Proving the ground-state spin of a dimer of edge-sharing t₂g ions with six electrons as Hund's coupling varies

The cluster has six orbitals and six electrons, with model parameters in eV:
- ion A: orbitals xz, yz and xy at ε = 0, with xy raised by 1; U = 2, J = 0.3
- ion B: orbitals xz, yz and xy at ε = −2, with xy raised by 1; U = 2, J = 0.3
Each atom has Σ εᵢnᵢ + U Σ nᵢ↑nᵢ↓, plus Kanamori's (U − 5J/2)nᵢnⱼ − 2J Sᵢ·Sⱼ + J(c†ᵢ↑c†ᵢ↓cⱼ↓cⱼ↑ + h.c.) for each pair of its orbitals. The hopping −t Σσ (c†ᵢσ cⱼσ + h.c.) has t = 0.4 for A(xy)–B(xy); t = −0.2 for A(xz)–B(yz) and A(yz)–B(xz).

Let H(λ) be this Hamiltonian with J multiplied by λ. E(S) is the finite model's lowest energy with six electrons and total spin S. Which spin is lowest at each point of 0.6 ≤ λ ≤ 1.2?

Lower bounds are rounded down, intervals where the spin is proved are rounded inwards, and those that contain a crossing outwards. Percentages come from the printed intervals.

Values on a grid prove nothing in between, but each E is a minimum of functions linear in λ, and so is concave. It therefore lies above the chord through any two lower bounds, between their points, and below the straight line ⟨H(λ)⟩ of any one trial state, whose slope is that state's energy of the J terms per unit λ. The lower bounds below come from verified Cholesky factorizations (the numbers of multiplets are 189 for S = 1 and 35 for S = 2; 0.2 s in all), and the lines from the lowest state at each point, rounded upwards.

λ | E(1) ≥ | line above E(1) | E(2) ≥ | line above E(2) | other spins ≥
0.6 | 3.5056 | 5.8166 − 3.8515λ | 3.8040 | 6.5724 − 4.6137λ | 3.7762
1 | 1.9380 | 5.9107 − 3.9725λ | 1.9467 | 6.6158 − 4.6689λ | 2.0145
1.02 | 1.8586 | 5.9149 − 3.9767λ | 1.8533 | 6.6181 − 4.6712λ | 1.9212
1.1 | 1.4967 | 6.6079 − 4.6464λ | 1.4793 | 6.6271 − 4.6797λ | 1.5470
1.2 | 1.0309 | 6.6326 − 4.6679λ | 1.0108 | 6.6383 − 4.6894λ | 1.0775

The lines above E(1) from λ = 0.6 and 1 meet at λ ≈ 0.777686, at a height of 2.8213. The nearest rival chord, under E(2), is at 2.9790 there and clears both ends too, so S = 1 on that whole interval. Between λ = 1 and 1.02, the chord under E(2) minus the line 5.9107 − 3.9725λ above E(1) goes from 0.0085 to −0.00545, which gives S = 1 from 1 up to 1.012. Between λ = 1.02 and 1, the chord under E(1) minus the line 6.6181 − 4.6712λ above E(2) goes from 0.005124 to −0.0089, which gives S = 2 from 1.02 down to 1.0127. The points were chosen one at a time, each near the middle of a long stretch that was still open. Using every interval's chords and the lines from its two ends, they decide this much:

point added | proved | share of the range left open
0.6 and 1.2 | S = 1 on (0.6, 0.971); S = 2 on (1.165, 1.2) | 32%
1.1 | S = 1 on (0.6, 0.973); S = 2 on (1.074, 1.2) | 17%
1 | S = 1 on (0.6, 1.012); S = 2 on (1.035, 1.2) | 3.8%
1.02 | S = 1 on (0.6, 1.0122); S = 2 on (1.0127, 1.2) | 0.083%

The triplet and the quintet cross somewhere in 1.0122 ≤ λ ≤ 1.0127. At λ = 1.02 their lines' slopes are −3.9767 and −4.6712, so raising λ favours the quintet.